Bounds on ground-state correlations in the ionic Hubbard model on the chain of corner-sharing tetrahedra at n = 1

Spin-½ electrons move on an infinite one-dimensional lattice with sites A, B and C in each cell. Each cell's bonds, with the far end's cell offset in brackets, are of three types:
  α: A–B, A–C, B–A(1), C–A(1)
  β: B–C
  γ: A–A(1)
Coordination numbers are 6 for A, and 3 for B and C.

  H = −Σ_bonds t T_ij + Σ_sites [U d_i + ε n_i],

with T_ij = Σ_σ (c†_iσ c_jσ + h.c.), n_i = n_i↑ + n_i↓ and d_i = n_i↑ n_i↓. Here t = 1 and U = 8; ε = −1 on A; ε = 1 on B and C. There is n = 1 electron per site, and e is the ground-state energy per site. What can be proved about ⟨n(B0)⟩ and ⟨d(A0)⟩ and about other local means, in any ground state averaged over the translations and point symmetries of H? Sites are named by position, so B1 is site B of cell 1.

Bounds and proved ranges are rounded outwards (lower ends down, upper ends up). Percentages and ratios come from the printed numbers.

Averaging also over spin rotations changes none of the means bounded here. The state's expectation values (moments) have the given density, and obey four more kinds of constraint. Minimizing and maximizing a mean over all symmetric moments that do so is a semidefinite program, whose dual certifies the range.

Positivity: ⟨O†O⟩ ≥ 0 for every O on one bond, and for all linear combinations of the following. Operators are taken from windows: those of radius 0 to 2, counted in bonds, around the site B0 hold 1, 4 and 10 sites. The largest supplies c_i; b_i. That of radius 1 supplies S_i; {n_i, n_i²}; c_i c_i; c†_i c_j; c_i c_j; ñ_i c_j; S_i c_j; c†_i c_j c_j; S_i S_j; c†_i c_j c_k. Here a pair i, j is a bond; a triple i, j, k is any three connected sites; ñ_i = n_i − 1; b_iσ = (2n_i,−σ − 1)c_iσ; S is the spin. Adjoints and all spin components are included. Positivity is also imposed for all O on the sites A0 B0 C0 A1. These involve 517 moments and give e ≥ −0.1591.

Energy: a ground state lies below every trial state. Uncorrelated sites, filled at random so as to minimize just the on-site terms, have energy 1/3. A Hartree–Fock state (local spins up to 0.46, a net spin of 0.10 per site) gives e ≤ −0.0052. Matrix-product states of bond dimension 16, 40 and 100 give e ≤ −0.0901, −0.0937 and −0.0941. So the moments' energy is held below −0.0941.

Stationarity: ⟨[H, O]⟩ = 0 for every number-conserving O. A search among O of low degree gave 21 independent equations with no new moments, raising the bound to −0.1538. Of five simple examples, the two most violated without stationarity follow. We write P_ij = c†_i↑ c†_i↓ c_j↓ c_j↑ + h.c., X_ij = Σ_σ (c†_iσ c_jσ + h.c.) n_i,−σ, Y_ij = Σ_σ (c†_iσ c_jσ + h.c.)(n_i,−σ − n_j,−σ)², S_ij = ½ c†_i σ c_j + h.c. (σ being the Pauli matrices) and R_kij = c†_k↑ c†_k↓ (c_i↓ c_j↑ + c_j↓ c_i↑) + h.c.
O = Σ_σ c†_iσ c_jσ − h.c., with i = B1, j = A1, gives after merging equivalent terms
  −2⟨n(A1)⟩ + 2⟨n(B1)⟩ + 2⟨T(A1,B1)⟩ − 8⟨X(A1,B1)⟩ + 8⟨X(B1,A1)⟩ + ⟨T(B1,C1)⟩ − ⟨T(A1,A2)⟩ + ⟨T(A0,B1)⟩ + ⟨T(B0,B1)⟩ + ⟨T(C0,B1)⟩ = 0.
From the best trial state's unrounded means these terms are about −2.091, 1.954, 0.477, −1.540, 0.966, 0.866, −0.531, −0.071, −0.015 and −0.015, which cancel to three decimals. Without stationarity, the moments found at the lowest and highest ⟨n(B0)⟩ make it −1.51 and 1.50.
O = Σ_σ n_i,−σ c†_iσ c_jσ − h.c., with i = A1, j = B1, gives after merging equivalent terms
  4⟨d(A1)⟩ − ⟨n(A1) n(B1)⟩ + 4⟨S(A1)·S(B1)⟩ + 2⟨P(A1,B1)⟩ + 3⟨X(A1,B1)⟩ − 4⟨X(B1,A1)⟩ + 4⟨Y(A1,B1)⟩ + ⟨X(A1,A2)⟩ − 0.5⟨n(A1) T(B1,C1)⟩ + 2⟨S(A1)·S(B1,C1)⟩ + ⟨R(A1,B1,C1)⟩ − 0.5⟨n(A1) T(B1,A2)⟩ + 2⟨S(A1)·S(B1,A2)⟩ + ⟨R(A1,B1,A2)⟩ − 0.5⟨n(A1) T(A0,B1)⟩ + 2⟨S(A1)·S(A0,B1)⟩ + ⟨R(A1,A0,B1)⟩ − 0.5⟨n(A1) T(B0,B1)⟩ + 2⟨S(A1)·S(B0,B1)⟩ + ⟨R(A1,B0,B1)⟩ − 0.5⟨n(A1) T(C0,B1)⟩ + 2⟨S(A1)·S(C0,B1)⟩ + ⟨R(A1,C0,B1)⟩ = 0.
Without stationarity, the moments found at the lowest and highest ⟨n(B0)⟩ make it 1.29 and −0.50.

Stability: the state is a ground state of H − μN for some chemical potential μ, so ⟨O†[H − μN, O]⟩ ≥ 0. This is imposed for linear combinations of one-site operators from the window of radius 1. Since μ is unknown, they have to conserve N. For Hermitian O it is the sum rule ⟨[O, [H, O]]⟩ ≥ 0:
  O = d(B0) gives 2⟨X(B0,A0)⟩ + ⟨X(B0,C0)⟩ ≥ 0;
  O = n(B0) gives 2⟨T(A0,B0)⟩ + ⟨T(B0,C0)⟩ ≥ 0.

The table has the proved ranges as constraints are added, and then as some are weakened again.
constraints | ⟨n(B0)⟩ | ⟨d(A0)⟩ | seconds
single bonds and energy | 0.630 to 1.279 | 0.000 to 0.751 | 0.1
positivity and energy | 0.924 to 1.031 | 0.021 to 0.177 | 5
+ stationarity | 0.955 to 1.009 | 0.046 to 0.128 | 6
+ stability | 0.955 to 1.009 | 0.046 to 0.128 | 6
all four, with the mean-field ceiling −0.0052 | 0.927 to 1.027 | 0.031 to 0.190 | 6
no energy ceiling | 0.557 to 1.361 | 0.000 to 0.911 | 5
no energy ceiling and no stability | 0.524 to 1.487 | 0.000 to 0.958 | 5
For ⟨n(B0)⟩, stationarity narrows the range by 50%. With no ceiling it is 15 times as wide, and there stability cuts 17% of the range. For ⟨d(A0)⟩, stationarity narrows the range by 47%. With no ceiling it is 11 times as wide.

With all constraints, the proved ranges are these, beside uncertified values.
mean | bonds apart | proved range | best trial state | mean field
⟨n(B0)⟩ | 0 | 0.955 to 1.009 | 0.977 | 0.976
⟨n(A0)⟩ | 0 | 0.982 to 1.089 | 1.046 | 1.048
⟨d(A0)⟩ | 0 | 0.046 to 0.128 | 0.083 | 0.081
⟨d(B0)⟩ | 0 | 0.018 to 0.051 | 0.031 | 0.023
⟨T(A0,A1)⟩ | 1 | −0.028 to 0.902 | 0.531 | 0.070
⟨T(B0,C0)⟩ | 1 | −0.063 to 0.914 | 0.866 | 0.142
⟨T(A0,B0)⟩ | 1 | 0.175 to 0.602 | 0.239 | 0.432
⟨S(B0)·S(C0)⟩ | 1 | −0.682 to 0.228 | −0.660 | 0.058
⟨S(A0)·S(B0)⟩ | 1 | −0.399 to 0.023 | −0.006 | −0.179
⟨S(A0)·S(A1)⟩ | 1 | −0.618 to 0.210 | −0.351 | 0.193
⟨n(A0) n(A1)⟩ | 1 | 0.910 to 1.196 | 1.069 | 1.096
⟨n(B0) n(C0)⟩ | 1 | 0.873 to 1.011 | 0.907 | 0.939
⟨n(A0) n(B0)⟩ | 1 | 0.961 to 1.026 | 1.007 | 0.996
⟨P(B0,C0)⟩ | 1 | −0.019 to 0.062 | 0.049 | 0.010
⟨P(A0,B0)⟩ | 1 | −0.001 to 0.038 | 0.010 | 0.024
⟨P(A0,A1)⟩ | 1 | −0.047 to 0.087 | 0.025 | −0.001

The sign of the spin correlation is left open for ⟨S(B0)·S(C0)⟩, ⟨S(A0)·S(B0)⟩ and ⟨S(A0)·S(A1)⟩. The ranges exclude none of the mean-field values. The energy itself is known to 14% of the 0.4274 gained over the uncorrelated sites: −0.1538 ≤ e ≤ −0.0941.